# Decoupling the two spins with squares of Cholesky vectors: one C–H σ bond and one C–S σ bond of the methanethiolate ion with its C–H5 bond stretched to 1.45 Å

The methanethiolate ion (CH₃S⁻, SMILES C[S-]), with its C–H5 bond stretched from 1.10 to 1.45 Å. Bond lengths in Å: C–S 1.81. We keep 4 electrons in 4 localized RHF/def2-SVP orbitals, and freeze the other 22. Filled in the mean field: 1 = σ(C–S), 2 = σ(C–H5). Empty: 3 = σ*(C–H5), 4 = σ*(C–S). The exchange integrals (pq|pq) listed below are rounded up, to keep the repulsion positive.

H = Σ h_pq E_pq + ½ Σ (pq|rs) (E_pq E_rs − δ_qr E_ps), where E_pq = a†_p↑ a_q↑ + a†_p↓ a_q↓. It is defined by these rounded integrals, in millihartree, with h_pq = h_qp and (pq|rs) = (qp|rs) = (rs|pq). Any others are zero.
h11 = −1740, h22 = −1544, h33 = −1134, h44 = −920, h12 = −105, h13 = −43, h14 = −208, h23 = −161, h24 = −28, h34 = −37
(11|11) = 623, (11|22) = 347, (11|33) = 395, (11|44) = 523, (22|22) = 562, (22|33) = 533, (22|44) = 318, (33|33) = 558, (33|44) = 366, (44|44) = 494
(12|12) = 15, (13|13) = 20, (14|14) = 126, (23|23) = 150, (24|24) = 12, (34|34) = 20
(11|12) = 9, (11|13) = 2, (11|14) = 55, (11|23) = 97, (11|24) = 20, (22|12) = 26, (22|13) = 24, (22|14) = 81, (22|23) = −19, (22|24) = −1, (22|34) = 12, (33|12) = 20, (33|13) = 17, (33|14) = 103, (33|23) = 21, (33|24) = −1, (33|34) = 3, (44|12) = 5, (44|14) = 28, (44|23) = 89, (44|24) = 16, (44|34) = −3
(12|13) = 15, (12|14) = 11, (12|23) = 6, (12|24) = 9, (12|34) = 13, (13|14) = 4, (13|24) = 11, (13|34) = 18, (14|23) = 45, (14|24) = −4, (14|34) = −3, (23|24) = 6, (23|34) = −7, (24|34) = 12

Proved bounds are rounded outwards, and the gaps between them come from the printed numbers. Means, estimates and other approximate numbers below are rounded one at a time, so a list of them can miss its exact total in the last digit, and one that shows as zero may just be small. The bounds and gains that are used to compare choices come from unrounded coefficients, so a proof with rounded ones can differ from them. Choices that are combined are tuned again together, so their gains do not simply add.

The aim is to bound the lowest energy E of 4 electrons from below. Every level has a state with two electrons of each spin. One spin then has 6 states, against 36 for both together. So the plan is to pay for the repulsion between opposite spins with squares, and to solve what is left for each spin exactly.

## A trial state

H is small enough to diagonalize numerically, so we use the ground state and its energy to choose a short trial state, allowing up to seven configurations and 26 determinants in all. For an upper bound, mix these configurations, where |2200⟩ means a†_1↑ a†_1↓ a†_2↑ a†_2↓ acting on the vacuum, and so on:
φ1 = |2200⟩
φ2 = |2020⟩
φ3 = |0202⟩
φ4 = |↑↑↓↓⟩ − 2|↑↓↑↓⟩ + |↑↓↓↑⟩ + |↓↑↑↓⟩ − 2|↓↑↓↑⟩ + |↓↓↑↑⟩
φ5 = |0022⟩
φ6 = |0220⟩
The determinant |2200⟩ has the energy −2·1740 − 2·1544 + 623 + 562 + 4·347 − 2·15 = −4025. By the Slater–Condon rules, the lower triangle of ⟨φi|H + 4025|φj⟩ is
φ1: 0
φ2: 150, 998
φ3: 126, 0, 1401
φ4: 270, 192, 192, 15510
φ5: 0, 126, 150, 270, 2393
φ6: 20, 15, 20, −78, 12, 1621
Take ψ = 200 φ1 − 29 φ2 − 17 φ3 − 3 φ4 + 3 φ5 − 2 φ6. Then ⟨ψ|H + 4025|ψ⟩ = −1512054 and ⟨ψ|ψ⟩ = 41251, so E ≤ −4025 − 1512054/41251 ≤ −4061.6.

## The repulsion between the spins

For one spin, let δn1 be the occupation of orbital 1 less its value in φ1, let T12 = a†_1 a_2 + a†_2 a_1, and so on, and let X_pq be δn_p for p = q and T_pq for p < q. Then
H = −1879 + H↑ + H↓ + C, with C = Σ (pq|rs) X_pq↑ X_rs↓.
Here H↑ has all the terms that act only on up electrons, along with the mean field of the down electrons in φ1, and likewise H↓. Eliminate δn4, since the δn add up to zero, and factorize C by Cholesky's method, each time taking the largest remaining diagonal element among the T that excite φ1. With the vectors rounded, and their weights lowered to keep the rest positive,
C = 149 L1↑ L1↓ + 111 L2↑ L2↓ + 19 L3↑ L3↓ + 5 L4↑ L4↓ + C′
L1 = T23 + 0.05 δn1 − 0.72 δn2 − 0.45 δn3 + 0.04 T12 + 0.3 T14 + 0.04 T24 − 0.05 T34
L2 = T14 + 0.22 δn1 + 0.76 δn2 + 0.84 δn3 + 0.08 T12 + 0.04 T13 − 0.05 T24 − 0.01 T34
L3 = T13 + 0.05 δn1 + 1.04 δn2 + 0.67 δn3 + 0.74 T12 − 0.02 T14 + 0.57 T24 + 0.91 T34
L4 = T24 + 0.82 δn1 − 3.72 δn2 − 3.18 δn3 + 0.22 T12 + 0.07 T13 + 0.01 T23 + 0.45 T34
Exact elimination shows that the matrix of C′ is positive too, so C′ is a sum of more such terms.

## The plain squares

The square (L↑ + L↓)² shows that L↑ L↓ ≥ −½ L↑² − ½ L↓². Using this for every term cancels the repulsion within each spin too, and leaves each spin the one-electron operator
F = −1227 − 192 δn1 − 95.5 δn2 + 348 δn3 + 436 δn4 − 50.5 T12 − 2 T13 + 9 T14 − 19.5 T23 + 0.5 T24 − 18 T34
Its lowest eigenvalue, rounded down and checked in exact arithmetic, gives Onsager's bound, E ≥ −1879 − 2·1228 = −4335, which is about 273.4 below the upper bound. In φ1, each T_ia from a filled to an empty orbital has ⟨T_ia²⟩ = 1, so these squares have the mean Σ (ia|ia) = 20 + 126 + 150 + 12 = 308.

## Squares that nearly vanish

Let A be the anti-Hermitian partner of L, with a†_i a_a − a†_a a_i in place of each such T_ia, and no other terms. Then L + A annihilates φ1. For any w > 0 and any y,
w |L↑ + y A↑ + L↓/4w|² = ½ L↑ L↓ + w |L↑ + y A↑|² + L↓²/16w,
where |B|² = B†B, and the same square with the spins exchanged pays for the other half. The plain square has w = ¼ and y = 0. With y near 1, a larger w lowers φ1 less, but lowers the state that L excites more. Suppose that L has the weight K, and that the state excited by its first T lies Δ above φ1 in F. If nothing else mattered, the best values would be w = √(Δ² + K²)/4K and y = Δ/√(Δ² + K²), and would raise the bound by K + Δ − √(Δ² + K²).

That estimate takes each vector alone, and ignores all other states and terms. The last column is what each really adds to those above it, with every w and y tuned (computed, not proved).

| vector | K | Δ | estimated w | estimated gain | computed gain |
| --- | --- | --- | --- | --- | --- |
| L1 | 149 | 443.5 | 0.8 | 124.6 | 131.5 |
| L2 | 111 | 628 | 1.4 | 101.3 | 92.4 |
| L3 | 19 | 540 | 7.1 | 18.7 | 22.7 |
| L4 | 5 | 531.5 | 26.6 | 5.0 | 4.4 |

Treat L1, L2, L3 and L4, and keep the plain squares for the rest. Each spin is then left with the matrix F − Σ K (w |L + y A|² + L²/16w − ½ L²). Rounding can spoil the best w and y, so for a proof we tune them three times, with different safety margins, and keep the best rounded set.
Tuning gives (w, y) = (0.64, 0.88) for L1, (w, y) = (1.19, 0.96) for L2, (w, y) = (1.06, 1.13) for L3 and (w, y) = (0.77, 1.03) for L4. With one spin's occupations written in a row, the diagonal elements of its matrix are then about
1100: −1101, 1010: −1028, 0110: −856, 1001: −850, 0101: −1046, 0011: −1047
Its lowest eigenvector has a weight of about 0.96 on the mean field, and its lowest eigenvalue is at least −1102.6. So E ≥ −1879 − 2·1102.6 = −4084.2.

The lower bound is at most 22.6 below the upper bound. Evaluating each nonnegative part in ψ shows where that slack lies.

| part | slack |
| --- | --- |
| the squares for L1 | 3.2 |
| the squares for L2 | 2.3 |
| the squares for L3 | 3.7 |
| the squares for L4 | 1.0 |
| the plain squares for the rest of C | 5.9 |
| each spin's matrix, above its lowest eigenvalue | 6.4 |
| rounding of the total and of the rows above | 0.1 |

## Recentring

Each spin can now move away from the mean field without paying for the repulsion between the two spins' displacements. To make it pay, measure each X from a new centre x. Then
C = Σ (pq|rs) [(X↑ − x)_pq (X↓ − x)_rs + x_pq (X↑ + X↓ − x)_rs].
Treat the first term as before, with the same A, and give each spin its own linear term and half of the constant. The best centres are the means of the X in the lowest state, or mixture of states, that results.

In the present eigenvector, the largest means are about −0.07 for T13, 0.04 for T14 and 0.29 for T23. A numerical search leads to the centres −0.01 for δn1, −0.03 for δn2, 0.03 for δn3, 0.01 for δn4, 0.01 for T12, −0.01 for T13, −0.02 for T14, 0.02 for T23 and −0.01 for T34.
Tuning gives (w, y) = (0.7, 0.87) for L1, (w, y) = (1.08, 0.97) for L2, (w, y) = (1.42, 1.14) for L3 and (w, y) = (0.88, 1) for L4. With one spin's occupations written in a row, the diagonal elements of its matrix are then about
1100: −1100, 1010: −1061, 0110: −914, 1001: −867, 0101: −1012, 0011: −1072
Its lowest eigenvector has a weight of about 0.99 on the mean field, and its lowest eigenvalue is at least −1100.5. So E ≥ −1879 − 2·1100.5 = −4080.

The lower bound is at most 18.4 below the upper bound. Evaluating each nonnegative part in ψ shows where that slack lies.

| part | slack |
| --- | --- |
| the squares for L1 | 2.8 |
| the squares for L2 | 2.7 |
| the squares for L3 | 3.7 |
| the squares for L4 | 0.9 |
| the plain squares for the rest of C | 5.9 |
| each spin's matrix, above its lowest eigenvalue | 2.3 |
| rounding of the total and of the rows above | 0.1 |

## Result

So −4080.0 ≤ E ≤ −4061.6 is proved for this Hamiltonian. The window is 18.4 millihartree wide, against the 36.6 by which the upper bound lies below the mean-field determinant. Diagonalizing in floating point gives E ≈ −4062.4, which isn't part of the proof.

# The same method for one C–H σ bond and one C–S σ bond of the methanethiolate ion with its C–H5 bond stretched to 2.00 Å

The methanethiolate ion (CH₃S⁻, SMILES C[S-]), with its C–H5 bond stretched from 1.10 to 2.00 Å. Bond lengths in Å: C–S 1.81. We keep 4 electrons in 4 localized RHF/def2-SVP orbitals, and freeze the other 22. Filled in the mean field: 1 = σ(C–S), 2 = σ(C–H5). Empty: 3 = σ*(C–H5), 4 = σ*(C–S). The exchange integrals (pq|pq) listed below are rounded up, to keep the repulsion positive.

H = Σ h_pq E_pq + ½ Σ (pq|rs) (E_pq E_rs − δ_qr E_ps), where E_pq = a†_p↑ a_q↑ + a†_p↓ a_q↓. It is defined by these rounded integrals, in millihartree, with h_pq = h_qp and (pq|rs) = (qp|rs) = (rs|pq). Any others are zero.
h11 = −1669, h22 = −1188, h33 = −1094, h44 = −857, h12 = −42, h13 = −28, h14 = −166, h23 = −136, h24 = −20, h34 = −51
(11|11) = 626, (11|22) = 289, (11|33) = 397, (11|44) = 524, (22|22) = 455, (22|33) = 409, (22|44) = 264, (33|33) = 472, (33|44) = 367, (44|44) = 493
(12|12) = 12, (13|13) = 22, (14|14) = 127, (23|23) = 128, (24|24) = 9, (34|34) = 23
(11|12) = −6, (11|13) = −4, (11|14) = 60, (11|23) = 100, (11|24) = 21, (11|34) = −9, (22|12) = 20, (22|13) = 17, (22|14) = 55, (22|23) = −51, (22|24) = −9, (22|34) = 16, (33|12) = 14, (33|13) = 10, (33|14) = 92, (33|23) = 45, (33|24) = −2, (33|34) = 1, (44|12) = −6, (44|13) = −2, (44|14) = 29, (44|23) = 90, (44|24) = 19, (44|34) = −9
(12|13) = 14, (12|14) = 12, (12|23) = 2, (12|24) = 5, (12|34) = 13, (13|14) = 3, (13|23) = 2, (13|24) = 9, (13|34) = 18, (14|23) = 40, (14|24) = −6, (14|34) = −2, (23|24) = 11, (23|34) = −10, (24|34) = 9

The aim is to bound the lowest energy E of 4 electrons from below. Every level has a state with two electrons of each spin. One spin then has 6 states, against 36 for both together.

## A trial state

H is small enough to diagonalize numerically, so we use the ground state and its energy to choose a short trial state, allowing up to seven configurations and 26 determinants in all. For an upper bound, mix these configurations, where |2↑↓0⟩ means a†_1↑ a†_1↓ a†_2↑ a†_3↓ acting on the vacuum, and so on:
φ1 = |2200⟩
φ2 = |2020⟩
φ3 = |0202⟩
φ4 = |↑↑↓↓⟩ − 2|↑↓↑↓⟩ + |↑↓↓↑⟩ + |↓↑↑↓⟩ − 2|↓↑↓↑⟩ + |↓↓↑↑⟩
φ5 = |2↑↓0⟩ − |2↓↑0⟩
φ6 = |20↑↓⟩ − |20↓↑⟩
φ7 = |0022⟩
The determinant |2200⟩ has the energy −2·1669 − 2·1188 + 626 + 455 + 4·289 − 2·12 = −3501. By the Slater–Condon rules, the lower triangle of ⟨φi|H + 3501|φj⟩ is
φ1: 0
φ2: 128, 617
φ3: 127, 0, 1397
φ4: 240, 162, 162, 12684
φ5: −2, 190, 0, 216, 764
φ6: 22, −142, 0, 204, −4, 1842
φ7: 0, 127, 128, 240, 0, −6, 1986
Take ψ = 200 φ1 − 43 φ2 − 18 φ3 − 3 φ4 + 11 φ5 − 5 φ6 + 4 φ7. Then ⟨ψ|H + 3501|ψ⟩ = −1835757 and ⟨ψ|ψ⟩ = 42589, so E ≤ −3501 − 1835757/42589 ≤ −3544.1.

## The repulsion between the spins

For one spin, let δn1 be the occupation of orbital 1 less its value in φ1, let T12 = a†_1 a_2 + a†_2 a_1, and so on, and let X_pq be δn_p for p = q and T_pq for p < q. Then
H = −1659 + H↑ + H↓ + C, with C = Σ (pq|rs) X_pq↑ X_rs↓.
Eliminate δn4, since the δn add up to zero, and factorize C by Cholesky's method, each time taking the largest remaining diagonal element among the T that excite φ1. With the vectors rounded, and their weights lowered to keep the rest positive,
C = 127 L1↑ L1↓ + 113 L2↑ L2↓ + 21 L3↑ L3↓ + 3 L4↑ L4↓ + C′
L1 = T23 + 0.08 δn1 − 1.1 δn2 − 0.35 δn3 + 0.02 T12 + 0.02 T13 + 0.31 T14 + 0.09 T24 − 0.08 T34
L2 = T14 + 0.24 δn1 + 0.6 δn2 + 0.67 δn3 + 0.1 T12 + 0.02 T13 + 0.01 T23 − 0.08 T24 + 0.01 T34
L3 = T13 − 0.13 δn1 + 0.93 δn2 + 0.52 δn3 + 0.63 T12 − 0.03 T23 + 0.41 T24 + 0.83 T34
L4 = T24 + 1.18 δn1 − 4.84 δn2 − 4.15 δn3 + 0.07 T12 + 0.09 T13 − 0.14 T14 − 0.02 T23 + 0.77 T34
Exact elimination shows that the matrix of C′ is positive too, so C′ is a sum of more such terms.

## The plain squares

The square (L↑ + L↓)² shows that L↑ L↓ ≥ −½ L↑² − ½ L↓². Using this for every term cancels the repulsion within each spin too, and leaves each spin the one-electron operator
F = −1064 − 232.5 δn1 − 2 δn2 + 195.5 δn3 + 393 δn4 − 19 T12 − 5 T13 + 8 T14 − 46.5 T23 − 2 T24 − 40 T34
Its lowest eigenvalue, rounded down and checked in exact arithmetic, gives Onsager's bound, E ≥ −1659 − 2·1074.9 = −3808.8, which is about 264.7 below the upper bound. In φ1, each T_ia from a filled to an empty orbital has ⟨T_ia²⟩ = 1, so these squares have the mean Σ (ia|ia) = 22 + 127 + 128 + 9 = 286.

## Squares that nearly vanish

The last column is what each really adds to those above it, with every w and y tuned (computed, not proved).

| vector | K | Δ | estimated w | estimated gain | computed gain |
| --- | --- | --- | --- | --- | --- |
| L1 | 127 | 197.5 | 0.5 | 89.7 | 89.2 |
| L2 | 113 | 625.5 | 1.4 | 102.9 | 96.8 |
| L3 | 21 | 428 | 5.1 | 20.5 | 11.6 |
| L4 | 3 | 395 | 32.9 | 3.0 | 5.8 |

Treat L1, L2, L3 and L4, and keep the plain squares for the rest.
Tuning gives (w, y) = (0.33, 0.8) for L1, (w, y) = (1.29, 0.97) for L2, (w, y) = (0.53, 0.94) for L3 and (w, y) = (0.82, 1.72) for L4. With one spin's occupations written in a row, the diagonal elements of its matrix are then about
1100: −962, 1010: −916, 0110: −726, 1001: −760, 0101: −937, 0011: −927
Its lowest eigenvector has a weight of about 0.80 on the mean field, and its lowest eigenvalue is at least −973.2. So E ≥ −1659 − 2·973.2 = −3605.4.

The lower bound is at most 61.3 below the upper bound.

| part | slack |
| --- | --- |
| the squares for L1 | 19.0 |
| the squares for L2 | 2.1 |
| the squares for L3 | 6.2 |
| the squares for L4 | 3.6 |
| the plain squares for the rest of C | 8.0 |
| each spin's matrix, above its lowest eigenvalue | 22.4 |

## Recentring

Each spin can now move away from the mean field without paying for the repulsion between the two spins' displacements. To make it pay, measure each X from a new centre x.

In the present eigenvector, the largest means are about −0.19 for δn2, 0.19 for δn3 and 0.76 for T23. A numerical search leads to the centres −0.01 for δn1, −0.08 for δn2, 0.08 for δn3, 0.01 for δn4, 0.02 for T12, −0.01 for T13, −0.03 for T14, 0.03 for T23 and 0.02 for T34.
Tuning gives (w, y) = (0.42, 0.81) for L1, (w, y) = (1.11, 0.97) for L2, (w, y) = (0.78, 1.09) for L3 and (w, y) = (0.56, 1.19) for L4. With one spin's occupations written in a row, the diagonal elements of its matrix are then about
1100: −956, 1010: −939, 0110: −752, 1001: −712, 0101: −858, 0011: −889
Its lowest eigenvector has a weight of about 0.99 on the mean field, and its lowest eigenvalue is at least −957.3. So E ≥ −1659 − 2·957.3 = −3573.6.

The lower bound is at most 29.5 below the upper bound.

| part | slack |
| --- | --- |
| the squares for L1 | 9.1 |
| the squares for L2 | 2.5 |
| the squares for L3 | 5.0 |
| the squares for L4 | 1.4 |
| the plain squares for the rest of C | 7.9 |
| each spin's matrix, above its lowest eigenvalue | 3.5 |
| rounding of the total and of the rows above | 0.1 |

## Result

So −3573.6 ≤ E ≤ −3544.1 is proved for this Hamiltonian. The window is 29.5 millihartree wide, against the 43.1 by which the upper bound lies below the mean-field determinant. Diagonalizing in floating point gives E ≈ −3545.0, which isn't part of the proof.

# The same method for 4 electrons in 4 orbitals of the methanethiolate ion with its C–H5 bond stretched to 2.40 Å

The methanethiolate ion (CH₃S⁻, SMILES C[S-]), with its C–H5 bond stretched from 1.10 to 2.40 Å. Bond lengths in Å: C–S 1.81. We keep 4 electrons in 4 localized RHF/def2-SVP orbitals, and freeze the other 22. Filled in the mean field: 1 = σ(C–S), 2 = σ(C–H5). Empty: 3 = σ*(S–C–H5), 4 = σ*(C–S). The exchange integrals (pq|pq) listed below are rounded up, to keep the repulsion positive.

H = Σ h_pq E_pq + ½ Σ (pq|rs) (E_pq E_rs − δ_qr E_ps), where E_pq = a†_p↑ a_q↑ + a†_p↓ a_q↓. It is defined by these rounded integrals, in millihartree, with h_pq = h_qp and (pq|rs) = (qp|rs) = (rs|pq). Any others are zero.
h11 = −1613, h22 = −1016, h33 = −1033, h44 = −824, h12 = 1, h13 = 2, h14 = −131, h23 = −108, h24 = −20, h34 = −59
(11|11) = 624, (11|22) = 244, (11|33) = 399, (11|44) = 522, (22|22) = 428, (22|33) = 338, (22|44) = 230, (33|33) = 437, (33|44) = 374, (44|44) = 492
(12|12) = 8, (13|13) = 22, (14|14) = 125, (23|23) = 106, (24|24) = 8, (34|34) = 25
(11|12) = −18, (11|13) = −14, (11|14) = 54, (11|23) = 95, (11|24) = 22, (11|34) = −20, (22|12) = 15, (22|13) = 4, (22|14) = 39, (22|23) = −72, (22|24) = −16, (22|34) = 18, (33|12) = 3, (33|13) = −5, (33|14) = 82, (33|23) = 55, (33|24) = 2, (33|34) = −4, (44|12) = −12, (44|13) = −4, (44|14) = 30, (44|23) = 86, (44|24) = 22, (44|34) = −12
(12|13) = 10, (12|14) = 8, (12|23) = −4, (12|24) = 2, (12|34) = 11, (13|14) = −10, (13|23) = −1, (13|24) = 8, (13|34) = 17, (14|23) = 33, (14|24) = −5, (14|34) = −2, (23|24) = 15, (23|34) = −11, (24|34) = 7

The aim is to bound the lowest energy E of 4 electrons from below. Every level has a state with two electrons of each spin. One spin then has 6 states, against 36 for both together.

## A trial state

H is small enough to diagonalize numerically, so we use the ground state and its energy to choose a short trial state, allowing up to seven configurations and 26 determinants in all. For an upper bound, mix these configurations, where |2↑↓0⟩ means a†_1↑ a†_1↓ a†_2↑ a†_3↓ acting on the vacuum, and so on:
φ1 = |2200⟩
φ2 = |2020⟩
φ3 = |0202⟩
φ4 = |2↑↓0⟩ − |2↓↑0⟩
φ5 = |20↑↓⟩ − |20↓↑⟩
φ6 = |↑↑↓↓⟩ − 2|↑↓↑↓⟩ + |↑↓↓↑⟩ + |↓↑↑↓⟩ − 2|↓↑↓↑⟩ + |↓↓↑↑⟩
φ7 = |0022⟩
The determinant |2200⟩ has the energy −2·1613 − 2·1016 + 624 + 428 + 4·244 − 2·8 = −3246. By the Slater–Condon rules, the lower triangle of ⟨φi|H + 3246|φj⟩ is
φ1: 0
φ2: 106, 567
φ3: 125, 0, 1390
φ4: 0, 254, 0, 590
φ5: 30, −186, 0, 14, 1762
φ6: 198, 132, 132, 252, 126, 11628
φ7: 0, 125, 106, 0, 20, 198, 1907
Take ψ = 200 φ1 − 45 φ2 − 18 φ3 + 19 φ4 − 8 φ5 − 3 φ6 + 4 φ7. Then ⟨ψ|H + 3246|ψ⟩ = −1693739 and ⟨ψ|ψ⟩ = 43323, so E ≤ −3246 − 1693739/43323 ≤ −3285.0.

## The repulsion between the spins

For one spin, let δn1 be the occupation of orbital 1 less its value in φ1, let T12 = a†_1 a_2 + a†_2 a_1, and so on, and let X_pq be δn_p for p = q and T_pq for p < q. Then
H = −1540 + H↑ + H↓ + C, with C = Σ (pq|rs) X_pq↑ X_rs↓.
Eliminate δn4, since the δn add up to zero, and factorize C by Cholesky's method, each time taking the largest remaining diagonal element among the T that excite φ1. With the vectors rounded, and their weights lowered to keep the rest positive,
C = 123 L1↑ L1↓ + 96 L2↑ L2↓ + 21 L3↑ L3↓ + 2 L4↑ L4↓ + C′
L1 = T14 + 0.19 δn1 + 0.07 δn2 + 0.42 δn3 + 0.06 T12 − 0.08 T13 + 0.26 T23 − 0.04 T24 − 0.02 T34
L2 = T23 + 0.03 δn1 − 1.64 δn2 − 0.45 δn3 − 0.06 T12 + 0.02 T13 + 0.01 T14 + 0.17 T24 − 0.11 T34
L3 = T13 − 0.39 δn1 + 0.56 δn2 + 0.19 δn3 + 0.51 T12 − 0.01 T14 − 0.02 T23 + 0.34 T24 + 0.8 T34
L4 = T24 + 1.24 δn1 − 5.72 δn2 − 4.59 δn3 − 0.14 T12 + 0.05 T13 − 0.07 T14 + 0.04 T23 + 1.15 T34
Exact elimination shows that the matrix of C′ is positive too, so C′ is a sum of more such terms.

## The plain squares

The square (L↑ + L↓)² shows that L↑ L↓ ≥ −½ L↑² − ½ L↓². Using this for every term cancels the repulsion within each spin too, and leaves each spin the one-electron operator
F = −983.5 − 266.5 δn1 + 53 δn2 + 146 δn3 + 355 δn4 − 0.5 T12 − 5.5 T13 + 3.5 T14 − 62 T23 − 9.5 T24 − 57.5 T34
Its lowest eigenvalue, rounded down and checked in exact arithmetic, gives Onsager's bound, E ≥ −1540 − 2·1018.2 = −3576.4, which is about 291.4 below the upper bound. In φ1, each T_ia from a filled to an empty orbital has ⟨T_ia²⟩ = 1, so these squares have the mean Σ (ia|ia) = 22 + 125 + 106 + 8 = 261.

## Squares that nearly vanish

The last column is what each really adds to those above it, with every w and y tuned (computed, not proved).

| vector | K | Δ | estimated w | estimated gain | computed gain |
| --- | --- | --- | --- | --- | --- |
| L1 | 123 | 621.5 | 1.3 | 110.9 | 95.6 |
| L2 | 96 | 93 | 0.3 | 55.3 | 29.1 |
| L3 | 21 | 412.5 | 4.9 | 20.5 | 4.7 |
| L4 | 2 | 302 | 37.8 | 2.0 | 7.5 |

Treat L1, L2, L3 and L4, and keep the plain squares for the rest.
Tuning gives (w, y) = (0.52, 0.93) for L1, (w, y) = (0.26, 0.53) for L2, (w, y) = (0.37, 0.81) for L3 and (w, y) = (0.54, 3.21) for L4. With one spin's occupations written in a row, the diagonal elements of its matrix are then about
1100: −911, 1010: −895, 0110: −607, 1001: −708, 0101: −534, 0011: −549
Its lowest eigenvector has a weight of about 0.48 on the mean field, and its lowest eigenvalue is at least −949.8. So E ≥ −1540 − 2·949.8 = −3439.6.

The lower bound is at most 154.6 below the upper bound.

| part | slack |
| --- | --- |
| the squares for L1 | 13.5 |
| the squares for L2 | 40.6 |
| the squares for L3 | 8.5 |
| the squares for L4 | 11.1 |
| the plain squares for the rest of C | 8.3 |
| each spin's matrix, above its lowest eigenvalue | 72.5 |
| rounding of the total and of the rows above | 0.1 |

## Recentring

Each spin can now move away from the mean field without paying for the repulsion between the two spins' displacements. To make it pay, measure each X from a new centre x.

In the present eigenvector, the largest means are about −0.52 for δn2, 0.49 for δn3 and 0.97 for T23. A numerical search leads to the centres −0.01 for δn1, −0.17 for δn2, 0.16 for δn3, 0.02 for δn4, −0.03 for T14, −0.02 for T23 and 0.06 for T34.
Tuning gives (w, y) = (0.71, 0.91) for L1, (w, y) = (0.32, 0.64) for L2, (w, y) = (0.96, 1.05) for L3 and (w, y) = (0.32, 0.85) for L4. With one spin's occupations written in a row, the diagonal elements of its matrix are then about
1100: −897, 1010: −879, 0110: −687, 1001: −632, 0101: −619, 0011: −649
Its lowest eigenvector has a weight of about 0.97 on the mean field, and its lowest eigenvalue is at least −898. So E ≥ −1540 − 2·898 = −3336.

The lower bound is at most 51.0 below the upper bound.

| part | slack |
| --- | --- |
| the squares for L1 | 8.2 |
| the squares for L2 | 22.3 |
| the squares for L3 | 4.6 |
| the squares for L4 | 2.0 |
| the plain squares for the rest of C | 8.7 |
| each spin's matrix, above its lowest eigenvalue | 5.1 |
| rounding of the total and of the rows above | 0.1 |

## Result

So −3336.0 ≤ E ≤ −3285.0 is proved for this Hamiltonian. The window is 51.0 millihartree wide, against the 39 by which the upper bound lies below the mean-field determinant. Diagonalizing in floating point gives E ≈ −3286.7, which isn't part of the proof.